Ground-state bootstrap of a loop of three Josephson junctions

Superconducting islands 1 and 2 and the ground, 0, are joined by the junctions 1–0 (area 0.5), 1–2 (two pairs at a time, flux phase π/2) and 2–0 (two pairs at a time). A junction of the default area, 1, has capacitance C and Josephson energy 3, in units of e²/2C. H = 4nᵀc⁻¹n + V, where c is the capacitance matrix in units of C, nⱼ = −i ∂/∂φⱼ counts Cooper pairs, with no cut-off, and
  V = −1.5 cos φ₁ − 3 cos 2φ₂ + 3 sin(2φ₁ − 2φ₂).
Bound the ground energy E₀ on both sides.

Bounds are rounded outwards (lower ones down, upper ones up). Gaps and growth factors come from the printed numbers.

Here c = [1.5, −1; −1, 2], so the charging energy is 4n₁² + 4n₁n₂ + 3n₂². The ground state is invariant under φ₂ → φ₂ + π. For an angle θ, write i[H, θ] = 2κm with [θ, m] = i, and V′ = i[m, V]. The stationarity of m sin tθ is the recursion 2κt⟨m cos tθ m⟩ = ⟨V′ sin tθ⟩ − ½κt³⟨cos tθ⟩. For instance, at t = 1:
  θ = 2φ₁ − 2φ₂: κ = 12, m = (2n₁ − n₂)/6, V′ = 0.5 sin φ₁ − sin 2φ₂ + 3 cos(2φ₁ − 2φ₂)
    ⟨m cos θ m⟩ = (2⟨cos 2φ₁⟩ + ⟨cos(φ₁ − 2φ₂)⟩ − 24⟨cos(2φ₁ − 2φ₂)⟩ − ⟨cos(3φ₁ − 2φ₂)⟩ − 2⟨cos(2φ₁ − 4φ₂)⟩ + 6⟨sin(4φ₁ − 4φ₂)⟩)/96
  θ = φ₁: κ = 4, m = n₁ + 0.5n₂, V′ = 1.5 sin φ₁ + 3 sin 2φ₂ + 3 cos(2φ₁ − 2φ₂)
    ⟨m cos θ m⟩ = (3 − 8⟨cos φ₁⟩ − 3⟨cos 2φ₁⟩ − 6⟨cos(φ₁ + 2φ₂)⟩ + 6⟨cos(φ₁ − 2φ₂)⟩ − 6⟨sin(φ₁ − 2φ₂)⟩ + 6⟨sin(3φ₁ − 2φ₂)⟩)/32
  θ = 2φ₂: κ = 12, m = (2n₁ + 3n₂)/6, V′ = 0.5 sin φ₁ + 3 sin 2φ₂ − cos(2φ₁ − 2φ₂)
    ⟨m cos θ m⟩ = (6 − 2⟨sin 2φ₁⟩ − 24⟨cos 2φ₂⟩ − ⟨cos(φ₁ + 2φ₂)⟩ + ⟨cos(φ₁ − 2φ₂)⟩ − 6⟨cos 4φ₂⟩ + 2⟨sin(2φ₁ − 4φ₂)⟩)/96

For a real periodic F, H is the local energy ε = (H exp F)/exp F plus a positive form in the operators ∂ⱼ − ∂ⱼF. Take
  F = 0.27 cos φ₁ + 0.21 cos 2φ₂ − 0.21 sin(2φ₁ − 2φ₂)
  ∂₁F = −0.27 sin φ₁ − 0.42 cos(2φ₁ − 2φ₂)
  ∂₂F = −0.42 sin 2φ₂ + 0.42 cos(2φ₁ − 2φ₂)
  ε = −0.675 − 0.42 cos φ₁ + 0.1458 cos 2φ₁ + 0.1764 sin 2φ₁ − 0.48 cos 2φ₂ + 0.2268 cos(φ₁ + 2φ₂) − 0.2268 cos(φ₁ − 2φ₂) + 0.2268 sin(φ₁ − 2φ₂) + 0.48 sin(2φ₁ − 2φ₂) + 0.2646 cos 4φ₂ − 0.2268 sin(3φ₁ − 2φ₂) − 0.1764 sin(2φ₁ − 4φ₂) − 0.2646 cos(4φ₁ − 4φ₂)
A sum of squares proves ε ≥ −2.1, so E₀ ≥ −2.1. With more harmonics,
  F = 0.26 cos φ₁ + 0.24 cos 2φ₂ − 0.01 sin(φ₁ − 2φ₂) − 0.24 sin(2φ₁ − 2φ₂) − 0.01 cos 4φ₂ + 0.01 cos(4φ₁ − 4φ₂)
  ε = −0.8316 − 0.4792 cos φ₁ + 0.0192 sin φ₁ + 0.1352 cos 2φ₁ + 0.2304 sin 2φ₁ − 0.0624 cos 2φ₂ + 0.2496 cos(φ₁ + 2φ₂) − 0.0016 sin(φ₁ + 2φ₂) − 0.2496 cos(φ₁ − 2φ₂) + 0.1696 sin(φ₁ − 2φ₂) + 0.0016 cos 4φ₁ − 0.0192 sin(2φ₁ + 2φ₂) + 0.0624 sin(2φ₁ − 2φ₂) − 0.1344 cos 4φ₂ − 0.2512 sin(3φ₁ − 2φ₂) − 0.0208 cos(φ₁ + 4φ₂) + 0.0208 cos(φ₁ − 4φ₂) − 0.0192 sin(φ₁ − 4φ₂) − 0.0192 cos(4φ₁ − 2φ₂) − 0.0004 cos(2φ₁ − 4φ₂) − 0.2304 sin(2φ₁ − 4φ₂) − 0.0576 cos 6φ₂ − 0.04 cos(3φ₁ − 4φ₂) + 0.0016 sin(φ₁ − 6φ₂) + 0.1344 cos(4φ₁ − 4φ₂) + 0.0192 sin(2φ₁ − 6φ₂) + 0.0024 cos 8φ₂ + 0.0208 cos(5φ₁ − 4φ₂) + 0.0192 cos(4φ₁ − 6φ₂) − 0.0016 sin(5φ₁ − 6φ₂) − 0.0576 sin(6φ₁ − 6φ₂) − 0.0016 cos(4φ₁ − 8φ₂) + 0.0024 cos(8φ₁ − 8φ₂)
Now ε ≥ −1.68, so E₀ ≥ −1.68.

At level L, an operator O combines products of up to L of V's exponentials, and of up to L − 1 with one nⱼ. Every state has ⟨O†O⟩ ≥ 0, and the ground state is stationary and has ⟨O†[H, O]⟩ ≥ 0 too. The least and greatest ⟨H⟩ that they allow bound E₀, by exactly checked semidefinite duals. The gap is from the lower bound to the best trial energy, relative to the energy gained from V, −E₀ ≈ 1.02.

L | operators | lower, from ⟨O†O⟩ alone | lower | upper | gap | seconds
1 | 9 | −1.813 | −1.288 | none | 0.26 | 0.07
2 | 35 | −1.050 | −1.0252 | 2.562 | 0.0024 | 2

Trial states give E₀ ≤ −0.650 (a product state) and E₀ ≤ −1.0228 (all |nⱼ| ≤ 15). With constraints left out at level 2:

restriction | lower | distance from the best trial energy grows by
only multiples of one term's angle | −1.059 | ×15
no product of two exponentials | −1.087 | ×27
no new operator uses 2φ₁ − 2φ₂ | −1.082 | ×25
no new operator uses φ₁ | −1.066 | ×18
no new operator uses 2φ₂ | −1.082 | ×25

The constraints bound other means too. The last two columns are uncertified.

mean of | certified at level 2, with ⟨H⟩ ≤ the trial energy | an optimum of ⟨O†O⟩ ≥ 0 at level 1 | product state
cos φ₁ | [0.351, 0.391] | 0.42 | 0.34
sin(2φ₁ − 2φ₂) | [−0.260, −0.242] | −0.40 | −0.014
cos 2φ₂ | [0.242, 0.260] | 0.40 | 0.25
n₁² | [0.183, 0.208] | 0.22 | 0.066
n₁n₂ | [−0.140, −0.121] | −0.17 | 0 within 10⁻⁴
cos(2φ₁ − 2φ₂) | [0.0180, 0.0279] | 0.041 | 0.011
n₂² | [0.246, 0.277] | 0.34 | 0.13